Saturation field of competing exchange on the line graph of the dice lattice, J = (1, −1, 0.4, 0.4)

Spins 1/2 sit on the infinite line graph of the dice lattice (a site on each of its bonds, with two sites joined if those bonds meet). Its 2D cell has six sites (A1 to A6), and A4(−1,1) is A4 shifted by (−1,1) cells. Each cell's 21 bonds form four symmetry classes:
class 1, J₁ = 1: A1–A4(−1,1), A1–A5(0,1), A2–A3(−1,1), A2–A6(−1,0), A3–A6(0,−1), A4–A5(1,0) (making triangles)
class 2, J₂ = −1: A1–A2, A1–A6, A2–A5, A3–A4, A3–A5, A4–A6 (making hexagons)
class 3, J₃ = 0.4: A1–A4, A1–A5, A2–A3, A2–A6, A3–A6, A4–A5 (making triangles)
class 4, J₄ = 0.4: A1–A3, A2–A4, A5–A6 (making dimers)
H = Σ J Sᵢ·Sⱼ − h Σ Sᶻᵢ counts each bond once, with ħ = 1. Bound h*, the least h at which the fully polarized state is a ground state.

Bounds are rounded outwards (lower ones down, upper ones up), and a tiny safety margin can shift even round values. Gaps come from the printed bounds.

Let p₁, p₂, p₃, p₄ average the singlet projector Π = 1/4 − S·S by class, and n average ν = 1/2 − Sᶻ. A cell's energy exceeds the polarized state's by −6p₁ + 6p₂ − 2.4 p₃ − 1.2 p₄ + 6hn. Since 0 ≤ Πᵢⱼ ≤ νᵢ + νⱼ, and the antiferromagnetic couplings sum to 3.2 at A1, h* ≤ 3.2.

Give a magnon, or one flipped spin, the amplitudes u = −1, −1, 1, 1, 0, 0 on A1, A2, A3, A4, A5, A6 in every cell. A bond's Π is then (Δu)²/2, and by class Σ(Δu)² is 4 × 1² + 2 × 2² = 12, 4 × 1² = 4, 4 × 1² + 2 × 2² = 12 and 2 × 2² = 8. So h* ≥ (12 − 4 + 0.4 × 12 + 0.4 × 8)/(2 × 4) = 2.

A search for compact bound states of two, three or four magnons found none that beats one magnon.

Spread the coefficients of −6p₁ + 6p₂ − 2.4 p₃ − 1.2 p₄ + 6hn over a cluster to make an operator W, perhaps with added terms whose weights cancel over equivalent places. If W ≥ 0, then summing its symmetry copies shows that no state lies below the polarized one, so h* ≤ h. Here are two of 24 clusters tried with tuned weights, each the best trade-off of bound and simplicity in its size range:
I, A1 with five of its seven neighbours: A1, A3, A2, A6, A5(0,1), A4(−1,1)
II, A1 with its seven neighbours: A1, A3, A2, A6, A4, A5, A5(0,1), A4(−1,1)
The table has the best h at which a search by Newton's method certified each, to 0.001, with the number of free weights in brackets.
cluster | sites | equal weights | tuned weights | added pair terms | added three-site terms | gap relative to 2.000 | seconds
I | 6 | 3.001 | 2.090 (5) | 2.067 (9) | 2.059 (11) | 3.0% | 1
II | 8 | 4.001 | 2.001 (11) | 2.001 (25) | 2.001 (61) | 0.050% | 0.8

At h = 2.01, number the sites of II from 1 to 8 and share out these weights evenly:
Π, class 1, total −6: −4 over 1–7, 1–8; −2 over 7–8
Π, class 2, total 6: 2.2 over 1–3, 1–4; 1.91 over 2–5, 2–6; 1.89 over 3–6, 4–5
Π, class 3, total −2.4: −0.78 over 1–5, 1–6; −0.71 over 2–3, 2–4; −0.51 over 3–4; −0.4 over 5–6
Π, class 4, total −1.2: 0.05 over 1–2; −1.25 over 3–5, 4–6
ν, total 12.06: 2.98 over 1; 0.01 over 2; 1.55 over 3, 4; 1.5 over 5, 6; 6.02 over 7, 8
With 1 to 6 flipped spins, W's lowest levels are 0.0043, 0.016, 0.060, 0.26, 1.6, 3.2, and no other sector of flipped spins goes below the least of them. Interval Cholesky factorization proves W ≥ 0.0042 outside the polarized state, where it vanishes, so h* ≤ 2.01. The table's 2.001 comes from a separate certificate at that h, with the weights tuned to seven decimals.

The best upper bound is the table's entry for II with tuned weights, whose certificate isn't printed. So 2.000 ≤ h* ≤ 2.001. The two sides are only 0.001 apart.